Driven two-photon Jaynes–Cummings model: lowest level of a sector

A doublet (σz = ±1, σ₊ = σ₋† = |↑⟩⟨↓|) couples to an untruncated oscillator a. In units of a's quantum,
H = a†a + 0.1σz + 0.4(a²σ₊ + a†²σ₋) + 0.5(σ₊ + σ₋).
Enclose the lowest energy E among the states that H connects to |1,↓⟩ (one quantum).

Bounds are rounded outwards (lower ones down, upper ones up). Gaps, misses and percentage errors come from the printed numbers.

a²σ₊ annihilates |1,↓⟩, and σ₊ and a†²σ₋ alternately generate |1,↓⟩, |1,↑⟩, |3,↓⟩, |3,↑⟩, |5,↓⟩, …. In this chain d(n) = ⟨n|H|n⟩ and β(n) = ⟨n−1|H|n⟩², counting sites from 0.
|2j+1,↓⟩: d(2j) = (2j+1) − 0.1 = 2j + 0.9, β(2j) = 0.16(2j+1)(2j).
|2j+1,↑⟩: d(2j+1) = (2j+1) + 0.1 = 2j + 1.1, β(2j+1) = 0.25.
Thus d = 0.9, 1.1, 2.9, 3.1, 4.9, 5.1, 6.9, 7.1, … and β = 0, 0.25, 0.96, 0.25, 3.2, 0.25, 6.72, 0.25, ….

For any weight q > 0, a link can lower the energy by at most qψ(n)² + (β/q)ψ(n−1)², by a completed square. So H ≥ diag R, with R(n) = d(n) − q(n) − β(n+1)/q(n+1) and q(0) = 0. The weights q(2j) = 0.64(2j+1) and q(2j+1) = 0.4 give, for n ≥ 1,
R(2j) = 2j + 0.9 − 0.64(2j+1) − 0.625 = 0.72j − 0.365,
R(2j+1) = 2j + 1.1 − 0.4 − 0.25(2j+2) = 1.5j + 0.2.
So R = 0.275, 0.2, 0.355, 1.7, 1.075, … and E ≥ R(1) = 0.2.

Now keep sites 0 to 4 exact. For the tail, q(2j) = 0.8(2j+1) and q(2j+1) = 0.8 give, for n ≥ 1,
R(2j) = 2j + 0.9 − 0.8(2j+1) − 0.3125 = 0.4j − 0.2125,
R(2j+1) = 2j + 1.1 − 0.8 − 0.2(2j+2) = 1.6j − 0.1.
Beyond site 4, R(n) ≥ R(6) = 0.9875 ≥ x = 0.297, so there the pivots of H − x, eliminated inwards by p(n) = d(n) − x − β(n+1)/p(n+1), are at least q(n). From q(5) = 0.8, rounding down:
p(4): 4.603 − 0.25/0.8 → 4.29
p(3): 2.803 − 3.2/4.29 → 2.057
p(2): 2.603 − 0.25/2.057 → 2.481
p(1): 0.803 − 0.96/2.481 → 0.416
p(0): 0.603 − 0.25/0.416 → 0.002
All are positive, so E ≥ 0.297. The state ψ = (17, −20, 8, −2, 1) has Σψ² = 758 and Σdψ² = 260.1 + 440 + 185.6 + 12.4 + 4.9 = 903, and the links subtract 2(340√0.25 + 160√0.96 + 16√0.25 + 2√3.2) ≥ 676.69, so ⟨H⟩ ≤ (903 − 676.69)/758 ≤ 0.299.

The coupling lowers the level by S = d(0) − E ≈ 0.602. Each row is a separate certificate, whose pivots keep more digits than the worked ones.
last site kept | lower (pivots) | upper (chain cut there) | gap/S | time
1 | 0.18 (tail) | 0.50 | 0.53 | 2 ms
2 | 0.280 | 0.308 | 0.047 | 3 ms
3 | 0.2975 | 0.3006 | 0.0051 | 3 ms
4 | 0.29782 | 0.29808 | 4.3e-4 | 4 ms
6 | 0.29802647 | 0.29802714 | 1.1e-6 | 3 ms
7 | 0.298027040 | 0.298027064 | 4.0e-8 | 3 ms
(tail): set by the least R further out.

The bound 0.2 misses by 16% of S, of which 50% is ⟨R⟩ − R(1) and 50% the dropped squares. Uncertified, ⟨a†a⟩ ≈ 1.18 and ⟨σz⟩ ≈ 0.087.

Second-order perturbation theory about site 0 gives 0.9 − 0.25/0.2 ≈ −0.350, which is too low by 108% of S. Fourth order adds (0.25/0.2²)(0.25/0.2 − 0.96/2) ≈ 4.813, and the sum, 4.463, is too high by 692% of S.

With the couplings scaled by λ, new round weights, and the miss and S taken from each row's upper bound:
λ | bound from the least R | E | its miss/S
0.25 | 0.8180 | [0.8340, 0.8341] | 24%
0.5 | 0.6500 | [0.6909, 0.6910] | 20%
1.5 | −0.425 | [−0.192, −0.191] | 21%
2 | −1.125 | [−0.782, −0.781] | 20%